Spin-1 Ising chain, with J₁, J₂, K₁ and D

An infinite chain has spins S = 0 or ±1. The energy is the sum over i of w = J₁Sᵢ₋₁Sᵢ + J₂Sᵢ₋₂Sᵢ + K₁Sᵢ₋₁²Sᵢ² + DSᵢ². Bound the least energy per site, E₀, over all sequences, for (J₁, J₂, K₁, D) = (−6, 3, 2, 2), (4, 6, 1, −5) and (2, 3, 1, 1).

A sequence is a walk v → v′ on 9 states, the last two symbols, and w(x) is the cost of appending x. For any function u, u(v′) − u(v) telescopes, so E₀ ≥ min [w + u(v′) − u(v)] over all steps. Any cycle's mean cost is an upper bound, and the best u reaches the minimum mean cycle.

For (−6, 3, 2, 2), no step is cheaper than appending − to +−, so E₀ ≥ −6 − 3 + 2 + 2 = −5. Let fₖ(v) = min [w + fₖ₋₁(v′)], with f₀ = 0, be the least cost of k steps from v.

v | w(+) | w(0) | w(−) | f₁ | f₂ | f₃ | f₄
++ | 1 | 0 | 7 | 0 | −1 | −3 | −3
+0 | 5 | 0 | −1 | −1 | −3 | −3 | −4
+− | 13 | 0 | −5 | −5 | −5 | −6 | −8
0+ | −2 | 0 | 10 | −2 | −2 | −3 | −5
00 | 2 | 0 | 2 | 0 | 0 | 0 | −1
0− | 10 | 0 | −2 | −2 | −2 | −3 | −5
−+ | −5 | 0 | 13 | −5 | −5 | −6 | −8
−0 | −1 | 0 | 5 | −1 | −3 | −3 | −4
−− | 7 | 0 | 1 | 0 | −1 | −3 | −3

Cutting the walk into free pieces of k steps gives E₀ ≥ min fₖ/k = −5, −5/2, −2, −2. Karp's algorithm finds the cycle (++0−−0), which gives E₀ ≤ −1, leaving gaps of 29%, 11%, 7.1%, 7.1%. Gaps are relative to the full range of the energy per site, from the minimum to the maximum mean cycle, 14. Take u = min [fₖ + k] over k = 0 to 4. Then no excess Δ = w + u(v′) − u(v) + 1 is negative:

v | u | Δ(+) | Δ(0) | Δ(−)
++ | 0 | 2 | 0 | 4
+0 | −1 | 6 | 2 | 0
+− | −4 | 14 | 4 | 0
0+ | −1 | 0 | 1 | 8
00 | 0 | 2 | 1 | 2
0− | −1 | 8 | 1 | 0
−+ | −4 | 0 | 4 | 14
−0 | −1 | 0 | 2 | 6
−− | 0 | 4 | 0 | 2

Δ vanishes along −0 → 0+ → ++ → +0 → 0− → −− → −0, which repeats (++0−−0), so E₀ = (J₁ − J₂ + K₁ + 2D)/3 = −1. No other cycle ties. A cheapest fault, …(++0−−0) ++0−0 (++0−−0)…, pays 1 on 0− → −0. Now vary K₁ alone. As E₀ is concave, certificates at the crossings and limits (not shown) prove the whole table.

a ground state | E₀ | range
(+) | K₁ − 1 | K₁ ≤ −1
(++0−−0) | (K₁ − 5)/3 | −1 ≤ K₁ ≤ 7/2
(+0−0) | −1/2 | K₁ ≥ 7/2

For (4, 6, 1, −5), no step is cheaper than appending − to ++, so E₀ ≥ −4 − 6 + 1 − 5 = −14.

v | w(+) | w(0) | w(−) | f₁ | f₂ | f₃ | f₄
++ | 6 | 0 | −14 | −14 | −20 | −34 | −40
+0 | 1 | 0 | −11 | −11 | −19 | −25 | −39
+− | −2 | 0 | −6 | −6 | −20 | −26 | −40
0+ | 0 | 0 | −8 | −8 | −14 | −28 | −34
00 | −5 | 0 | −5 | −5 | −13 | −19 | −33
0− | −8 | 0 | 0 | −8 | −14 | −28 | −34
−+ | −6 | 0 | −2 | −6 | −20 | −26 | −40
−0 | −11 | 0 | 1 | −11 | −19 | −25 | −39
−− | −14 | 0 | 6 | −14 | −20 | −34 | −40

So E₀ ≥ min fₖ/k = −14, −10, −34/3, −10. Karp's algorithm finds the cycle (++−−), which gives E₀ ≤ −10, leaving gaps of 25%, 0, 8.3%, 0. Gaps are relative to the full range, 16. Take u = min [fₖ + 10k] over k = 0 to 4. Then no excess Δ = w + u(v′) − u(v) + 10 is negative:

v | u | Δ(+) | Δ(0) | Δ(−)
++ | −4 | 16 | 13 | 0
+0 | −1 | 12 | 11 | 0
+− | 0 | 8 | 9 | 0
0+ | 0 | 6 | 9 | 2
00 | 0 | 5 | 10 | 5
0− | 0 | 2 | 9 | 6
−+ | 0 | 0 | 9 | 8
−0 | −1 | 0 | 11 | 12
−− | −4 | 0 | 13 | 16

Δ vanishes along −− → −+ → ++ → +− → −−, which repeats (++−−), so E₀ = K₁ + D − J₂ = −10. No other cycle ties. A cheapest fault, …(++−−) +−− (++−−)…, pays 8 on −+ → +−. Now vary D alone.

a ground state | E₀ | range
(++−−) | D − 5 | D ≤ 4
(+0−0) | (D − 6)/2 | 4 ≤ D ≤ 6
(0) | 0 | D ≥ 6

For (2, 3, 1, 1), no step is cheaper than appending − to ++, so E₀ ≥ −2 − 3 + 1 + 1 = −3.

v | w(+) | w(0) | w(−) | f₁ | f₂ | f₃ | f₄
++ | 7 | 0 | −3 | −3 | −3 | −5 | −5
+0 | 4 | 0 | −2 | −2 | −2 | −4 | −4
+− | 3 | 0 | 1 | 0 | −2 | −2 | −4
0+ | 4 | 0 | 0 | 0 | −2 | −2 | −4
00 | 1 | 0 | 1 | 0 | 0 | −1 | −1
0− | 0 | 0 | 4 | 0 | −2 | −2 | −4
−+ | 1 | 0 | 3 | 0 | −2 | −2 | −4
−0 | −2 | 0 | 4 | −2 | −2 | −4 | −4
−− | −3 | 0 | 7 | −3 | −3 | −5 | −5

So E₀ ≥ min fₖ/k = −3, −3/2, −5/3, −5/4. Karp's algorithm finds the cycle (++−−), which gives E₀ ≤ −1, leaving gaps of 25%, 6.3%, 8.3%, 3.1%. Gaps are relative to the full range, 8. Take u = min [fₖ + k] over k = 0 to 4. Then no excess Δ = w + u(v′) − u(v) + 1 is negative:

v | u | Δ(+) | Δ(0) | Δ(−)
++ | −2 | 8 | 2 | 0
+0 | −1 | 6 | 2 | 0
+− | 0 | 4 | 0 | 0
0+ | 0 | 3 | 0 | 1
00 | 0 | 2 | 1 | 2
0− | 0 | 1 | 0 | 3
−+ | 0 | 0 | 0 | 4
−0 | −1 | 0 | 2 | 6
−− | −2 | 0 | 2 | 8

Δ vanishes along −− → −+ → ++ → +− → −−, which repeats (++−−), so E₀ = K₁ + D − J₂ = −1. The only other such cycle, (+0−0), shares no state with it, so there is no residual entropy. Now vary J₂ alone.

a ground state | E₀ | range
(+−) | J₂ | J₂ ≤ 0
(0) | 0 | 0 ≤ J₂ ≤ 1
(+0−0) | (1 − J₂)/2 | 1 ≤ J₂ ≤ 3
(++−−) | 2 − J₂ | J₂ ≥ 3